Barta's bound for the Heisenberg model on a ring of 4 with a dangling site on each vertex

For 8 spins 1/2, H = Σ Sᵢ·Sⱼ over 8 bonds: 1–2, 1–4, 1–5, 2–3, 2–6, 3–4, 3–7, 4–8. Bound the lowest energy E with total Sᶻ = 0, and the step from E to the lowest energy with Sᶻ = 1.

Bounds are rounded outwards (lower ones down, upper ones up) unless marked “about”. Errors and the step's range come from the printed bounds.

Rotating the sublattice {1,3,6,8} by π about z (Marshall) makes every exchange element −1/2, so E ≥ min Hψ/ψ for any ψ > 0 on the 70 configurations with 4 spins down. By Lieb–Mattis the ground state has spin (4 − 4)/2 = 0, so E is its energy. If a counts antiparallel bonds, ψ = 1 has Hψ/ψ = 2 − a. As a is at most 8 and averages 8×2×4×4/(8×7) = 32/7, −6 ≤ E ≤ −2.571.

Take ψ = tᵃ with t = 1.27. Exchanging an antiparallel bond's spins adds −½t^(the change in a) to the diagonal energy. The worst configuration at each a:
a | configurations | down spins of the worst | Hψ/ψ
8 | 2 | {2,4,5,7} | −2 − ½(4t⁻² + 4t⁻⁴) ≥ −4.009
6 | 20 | {3,4,5,6} | −1 − ½(6) ≥ −4.000
4 | 44 | {1,2,3,4} | −½(4t²) ≥ −3.226
2 | 4 | {1,2,5,6} | 1 − ½(2t⁴) ≥ −1.602
So E ≥ −4.009.

For comparison, H is the sum of the stars of 1 and 3 bonds around {1,3,6,8}, with the minima −(1 + 2)/4 and −(3 + 2)/4, so E ≥ −2×0.75 − 2×1.25 = −4.

The eigenvector certifies −3.46717 ≤ E ≤ −3.46716. Barta's and Rayleigh's bounds, each optimized, with parameters counted after symmetry and errors relative to that upper end:
  tᵃ (1 parameter): −4.001 (15%) and −3.275 (5.5%)
  a factor per bond (2 parameters): −3.618 (4.4%) and −3.425 (1.2%)
  + pairs at distance 2 (4 parameters): −3.574 (3.1%) and −3.427 (1.2%)
  + all pairs (5 parameters): −3.557 (2.6%) and −3.4577 (0.27%)
Rayleigh's best t is about 1.515, and at its unrounded value Barta's bound is about −4.6.

With 3 spins down, such functions give [−3.095, −3.0244]. So by them alone the singlet–triplet gap lies between −3.095 + 3.4577 = 0.3627 and −3.0244 + 3.557 = 0.5326. That sector's eigenvector certifies [−3.03196, −3.03195], and the two eigenvectors narrow the difference to [0.4352, 0.43522].